Ground-state phase diagram of the 4-state Potts model on the edge-decorated honeycomb lattice

The infinite edge-decorated honeycomb lattice has sites (2,0), (0,2) of type A and (3,0), (1,1), (0,3) of type B, repeated with periods (2,2) and (−2,4), with metric R² = x² + xy + y². Each site has one of 4 colours s, and H = Σ J δ(sᵢ, sⱼ), counting each pair once, with couplings labelled by symmetry class.

class | R² | example | pairs per site
1 | 1 | (2,0) to (1,1), A–B | 6/5
2 | 3 | (3,0) to (1,1), B–B | 6/5
3 | 4 | (2,0) to (0,2), A–A | 3/5

Bound the ground-state energy per site, E₀, for all real J₁, J₂ and J₃.

With spatial averages P = ⟨δ(sᵢ, sⱼ)⟩, the energy per site is E = (6/5)J₁P₁ + (6/5)J₂P₂ + (3/5)J₃P₃. An inequality that holds in every state of a small cluster can be averaged over all the cluster's symmetry images. That makes it a linear constraint on these moments in any configuration, periodic or not. Below, a, b, c, … are the values on a cluster's sites, in order, and brackets give the classes of their pairs.

On the straight row a (2,0), b (1,1), c (0,2) [ab, bc in class 1; ac in 3], weights 1, −1, 1 give ⟨Σ N²⟩ = 3 − 4P₁ + 2P₃ ≥ 1, or L₁ = 1 − 2P₁ + P₃ ≥ 0. Here N is the total weight of the sites of one colour, and 4 integers with a given sum have the least Σ N² when as equal as possible.
On the triangle a (2,0), b (3,0), c (1,1) [ab, ac in 1; bc in 2], weights −1, 1, 1 give ⟨Σ N²⟩ = 3 − 4P₁ + 2P₂ ≥ 1, or L₂ = 1 − 2P₁ + P₂ ≥ 0.
On the centred triangle a (2,−1), b (2,0), c (3,0), d (1,1) [ab, bc, bd in 1; ac, ad, cd in 2], weights 1, −1, 1, 1 give ⟨Σ N²⟩ = 4 − 6P₁ + 6P₂ ≥ 1+1, or L₃ = 1 − 3P₁ + 3P₂ ≥ 0.

These, with the obvious P₁ ≥ 0, P₂ ≥ 0, 1 − P₂ ≥ 0, P₃ ≥ 0 and 1 − P₃ ≥ 0, enclose a polytope with 11 vertices. As E is linear, its least value at a vertex bounds E₀ from below.

vertex | k with Lₖ = 0 | P₁ | P₂ | P₃ | E
I | 1, 2 | 1 | 1 | 1 | (6J₁ + 6J₂ + 3J₃)/5
II | 2, 3 | 2/3 | 1/3 | 1 | (4J₁ + 2J₂ + 3J₃)/5
III | 1 | 1/2 | 1 | 0 | (3J₁ + 6J₂)/5
IV | 3 | 1/3 | 0 | 1 | (2J₁ + 3J₃)/5
V | 3 | 1/3 | 0 | 0 | 2J₁/5
VI | – | 0 | 1 | 1 | (6J₂ + 3J₃)/5
VII | – | 0 | 1 | 0 | 6J₂/5
VIII | – | 0 | 0 | 1 | 3J₃/5
IX | 1, 2, 3 | 2/3 | 1/3 | 1/3 | (4J₁ + 2J₂ + J₃)/5
X | 1, 3 | 1/2 | 1/6 | 0 | (3J₁ + J₂)/5
XI | – | 0 | 0 | 0 | 0

Periodic structures realize these:
I: colour 1 everywhere.
II: colour 1 where x + 2y ≡ 0 mod 6; otherwise colour 2 (5-site cell).
III: colour 1 where x − y ≡ 2 mod 3; otherwise colour 2 (5-site cell).
IV: colour 1 at (3,0); colour 2 at (1,1); otherwise colour 3, with periods (2,2), (−2,4) (5-site cell).
V: colour 1 at (1,1); colour 2 at (2,0), (3,0); otherwise colour 3, with periods (2,2), (−2,4) (5-site cell).
VI: colour 1 on type A and colour 2 on type B.
VII: colour 1 where x − y ≡ 1 mod 3; colour 2 for 2; otherwise colour 3 (5-site cell).
VIII: colour 1 at (3,0); colour 2 at (0,3); colour 3 at (1,1); otherwise colour 4, with periods (2,2), (−2,4) (5-site cell).
IX: colour 1 where x + y ≡ 0, 3 mod 4; otherwise colour 2 (10-site cell).
X: colour 1 at (1,1), (0,2), (0,3); colour 2 at (4,0), (4,1), (1,7); otherwise colour 3, with periods (2,2), (6,−6) (10-site cell).
XI: colour 1 at (9,0), (4,1), (1,4); colour 2 at (3,0), (8,0), (0,2), (1,7); colour 3 at (2,0), (7,1), (0,3), (0,8); otherwise colour 4, with periods (2,2), (−8,10) (15-site cell).

As all 11 are realized, the bound is always exact. A realized vertex is a ground state wherever no adjacent vertex (in brackets) is lower, for example:
V: J₃ ≥ 0 (IV), J₁ + J₂ ≥ 0 (X), J₁ ≤ 0 (XI).
VI: J₁ ≥ 0 (I), J₃ ≤ 0 (VII), J₂ ≤ 0 (VIII).
VII: J₁ ≥ 0 (III), J₃ ≥ 0 (VI), J₂ ≤ 0 (XI).
VIII: J₁ ≥ 0 (IV), J₂ ≥ 0 (VI), J₃ ≤ 0 (XI).
IX: J₁ + 2J₂ + J₃ ≥ 0 (I), J₃ ≥ 0 (II), J₁ + J₂ + J₃ ≤ 0 (X).
X: J₂ ≥ 0 (III), J₁ + J₂ ≤ 0 (V), J₁ + J₂ + J₃ ≥ 0 (IX).
XI: J₁ ≥ 0 (V), J₂ ≥ 0 (VII), J₃ ≥ 0 (VIII).

The last table starts from the box in which each moment has its own range, and admits the Lₖ by cluster size. It counts the region's vertices and those that a structure realizes. The searches whose results were kept took under 0.01 s, with candidate clusters and inequalities already listed.

inequalities | vertices | realized | relative volume
none | 8 | 5 | 1.56
up to 3 sites | 8 | 6 | 1.04
up to 4 sites | 11 | 11 | 1.00